An infinite checkered ladder of PbSi, with a cell of 9.9 bohr and model ions

The chain runs along x with period a = 9.9 bohr, and each cell holds Pb at (0, 2.5, 0), (1/2, −2.5, 0) and Si at (0, −2.5, 0), (1/2, 2.5, 0), given as (x/a, y, z) with y and z in bohr. The atoms are clamped model ions, with Z = 4, r_c = 1.15 for Pb, and Z = 4, r_c = 1 for Si. They repel as point charges, and attract an electron by −Z[erf(2r/r_c + 2) + erf(2r/r_c − 2)]/2r. Electrons, N = 16 per cell, move in all of three-dimensional space with kinetic energy p²/2 and repulsion 1/r (atomic units). Bound the ground-state energy per cell, e, in the limit of long periodic supercells. Then do the same for a second geometry (alternating linear chain), with N = 8. That chain runs along x with period a = 9.4 bohr, and each cell holds Pb at (0, 0, 0) and Si at (1/2, 0, 0), given as (x/a, y, z) with y and z in bohr.

Bounds are rounded outwards (lower ones down, upper ones up). Gaps, percentages and bounds on energy differences come from the printed numbers.

From below. Replace the repulsion by erf(r/s)/r with s = 2, which is smaller and has a positive Fourier transform. Its energy then lies above its tangent at any reference charge (Onsager). Neutralize each ion by Gaussian clouds ∝ exp(−r²/w²), with the charges Pb 4 (w = 2.3); Si 4 (w = 2). The electrons become independent, and a cloud of charge q adds q erf(r/√(w² + s²))/r to its ion's potential, which makes it short-ranged:

r | 0.6 | 1 | 2 | 4 | 6
Pb | 0.87 | 0.0050 | −0.67 | −0.063 | −0.0036
Si | 0.71 | −0.47 | −0.63 | −0.046 | −0.0018

The constants per cell are −N/(s√π) = −4.514 for the electrons' self-energy, −9.940 for the clouds', and 1.107 from the leftover repulsions Σqq′ erfc(d/√(w² + w′² + s²))/d between sites at distance d. They come from these pairs, at unrounded d:

pair | d | number per cell | energy
Pb–Si | 4.950 | 4 | 0.709
Pb–Si | 5.000 | 2 | 0.336
Pb–Pb | 7.036 | 2 | 0.042
Si–Si | 7.036 | 2 | 0.019
others | – | – | 0.001

Neumann walls can only lower the levels, so cut space at a centred tube of cross-section 17 × 12. Outside it the potential exceeds −0.011, so nothing there lies below the Fermi level, −0.0747. Each screened ion's potential is negative from the walls on, so adding its mirror images lowers the potential inside and makes it periodic. Those bands are certified with 4042 cosine and plane waves, where a Schur complement for the others costs 0.0027, and on 16 k-points, where concavity in k costs 0.0031. With both allowances they sum to at least −4.021, and the occupied ones, with all but the farthest waves' part of that complement, are:

band | parity | near k = 0 | sampled range | electrons | energy
1 | even in z | −0.479 | −0.479 to −0.439 | 2 | −0.927
2 | even in z | −0.388 | −0.429 to −0.388 | 2 | −0.803
3 | even in z | −0.282 | −0.333 to −0.282 | 2 | −0.634
4 | even in z | −0.253 | −0.309 to −0.229 | 2 | −0.529
5 | even in z | −0.190 | −0.210 to −0.138 | 2 | −0.347
6 | even in z | −0.179 | −0.179 to −0.123 | 2 | −0.308
7 | odd in z | −0.151 | −0.151 to −0.109 | 2 | −0.271
8 | even in z | −0.149 | −0.149 to −0.039 | 1.25 | −0.134
9 | odd in z | −0.075 | −0.097 to −0.064 | 0.75 | −0.064
The energies total −4.017. Concavity, the farthest waves and rounding take off another 0.004.

From above. Take Bloch orbitals that vanish on the walls (3516 waves, periodic parts frozen around each of 6 k-points). Confining the electric field to the tube can only raise its energy (Thomson), which bounds the electrostatics by an Ewald sum over mirror images, whose cores only repel. The freezing damps exchange at separation r by no more than a factor 1 − (r/32)², and what lies beyond is negative and dropped.

trial state | kinetic | ions and Hartree ≤ | exchange ≤ | e ≤ | time
unpolarized | 4.628 | −14.887 | −3.519 | −13.77 | 9 s

The lower bound depends on the clouds as follows, each with its own s. The sums list the three constants in the order above, and gaps are relative to the trial state's exchange energy.

clouds | s | constants + bands | e ≥ | gap to −13.77, over 3.519 | time
points (w = 0) | 2.8 | −3.224 − 12.896 + 0.238 − 3.173 | −19.06 | 150% | 15 s
Pb 4 (w = 2.3); Si 4 (w = 2) | 2 | −4.514 − 9.940 + 1.107 − 4.021 | −17.37 | 102% | 13 s

At fixed clouds, s trades two losses, measured here in the best trial state: the dropped repulsion erfc(r/s)/r, mirror images included, and the energy of the density's fluctuations about its mean.

s | dropped repulsion | fluctuations | constants + bands | e ≥
0.9 | 0.301 | 6.77 | −10.030 − 11.432 + 0.542 − 0.799 | −21.72
1.4 | 0.749 | 3.47 | −6.448 − 10.819 + 0.731 − 1.732 | −18.27
2 | 1.56 | 1.89 | −4.514 − 9.940 + 1.107 − 4.021 | −17.37
2.5 | 2.44 | 1.26 | −3.611 − 9.183 + 1.557 − 6.536 | −17.78
3 | 3.47 | 0.892 | −3.009 − 8.459 + 2.135 − 9.356 | −18.69

The walls can also be moved in. The spreads are the electrons' uncertified rms y and z.

tube | potential outside ≥ | e ≥ (Neumann) | spread | e ≤ (Dirichlet) | spread
12 × 7 | −0.43 | −20.24 | some at the floor | −12.92 | 2.81, 1.26
15 × 10 | −0.053 | −17.42 | 2.84, 1.61 | −13.69 | 2.90, 1.53
17 × 12 | −0.011 | −17.37 | 2.81, 1.55 | −13.77 | 2.93, 1.59

So −17.37 ≤ e ≤ −13.77, a gap of 0.225 per electron. Per cell it is 102% of the trial exchange energy and 26% of the upper bound's size. Narrowing the tube to 12 × 7 costs 2.87 below and 0.85 above, and there the proved floor outside, which is not sharp, limits the Fermi level. At s = 2 the two losses make up 43.3% and 52.5% of the gap, and the band sum's allowances 0.2%, which leaves 4.0% for the rest.

The second chain. With s = 2.1 and the clouds Pb 2.2 (w = 2.3) + 1.8 (w = 2.5); Si 4 (w = 2), the pair terms include 0.525 from 2 Pb–Si at 4.700 and 0.001 from 1 Pb–Pb at 9.400. In a tube of 12 × 12, the floor outside is −0.0075 and the bands fill to −0.117:

band | parity | near k = 0 | sampled range | electrons | energy
1 | even in y, even in z | −0.465 | −0.465 to −0.435 | 2 | −0.904
2 | even in y, even in z | −0.267 | −0.376 to −0.267 | 2 | −0.654
3 | even in y, even in z | −0.205 | −0.205 to 0.002 | 1 | −0.170
4 | odd in y, even in z | −0.142 | −0.142 to −0.096 | 1.5 | −0.198
5 | even in y, odd in z | −0.142 | −0.142 to −0.096 | 1.5 | −0.198
The energies total −2.124. Concavity, the farthest waves and rounding take off another 0.002.

trial state | kinetic | ions and Hartree ≤ | exchange ≤ | e ≤ | time
unpolarized | 2.270 | −7.392 | −1.700 | −6.82 | 3 s

clouds | s | constants + bands | e ≥ | gap to −6.82, over 1.700 | time
points (w = 0) | 2.9 | −1.556 − 6.226 + 0.149 − 1.748 | −9.39 | 151% | 4 s
Pb 4 (w = 2.4); Si 4 (w = 2) | 2.1 | −2.149 − 4.824 + 0.529 − 2.137 | −8.59 | 104% | 5 s
Pb 2.2 (w = 2.3) + 1.8 (w = 2.5); Si 4 (w = 2) | 2.1 | −2.149 − 4.831 + 0.526 − 2.126 | −8.58 | 104% | 3 s

s | dropped repulsion | fluctuations | constants + bands | e ≥
0.95 | 0.156 | 3.19 | −4.751 − 5.597 + 0.283 − 0.471 | −10.54
1.5 | 0.394 | 1.59 | −3.009 − 5.261 + 0.373 − 1.040 | −8.94
2.1 | 0.766 | 0.899 | −2.149 − 4.831 + 0.526 − 2.126 | −8.58
2.6 | 1.14 | 0.611 | −1.736 − 4.466 + 0.696 − 3.233 | −8.74
3.2 | 1.65 | 0.413 | −1.410 − 4.053 + 0.942 − 4.650 | −9.18

tube | potential outside ≥ | e ≥ (Neumann) | spread | e ≤ (Dirichlet) | spread
7 × 7 | −0.24 | −9.12 | some at the floor | −6.19 | 1.29, 1.29
10 × 10 | −0.033 | −8.62 | 1.61, 1.61 | −6.75 | 1.58, 1.50
12 × 12 | −0.0075 | −8.58 | 1.59, 1.59 | −6.82 | 1.56, 1.65

So −8.58 ≤ e ≤ −6.82, a gap of 0.220 per electron. Per formula unit (2 in the first cell and 1 in the second), the second energy minus the first lies between −1.70 and 1.87, though the upper bounds alone differ by 0.07.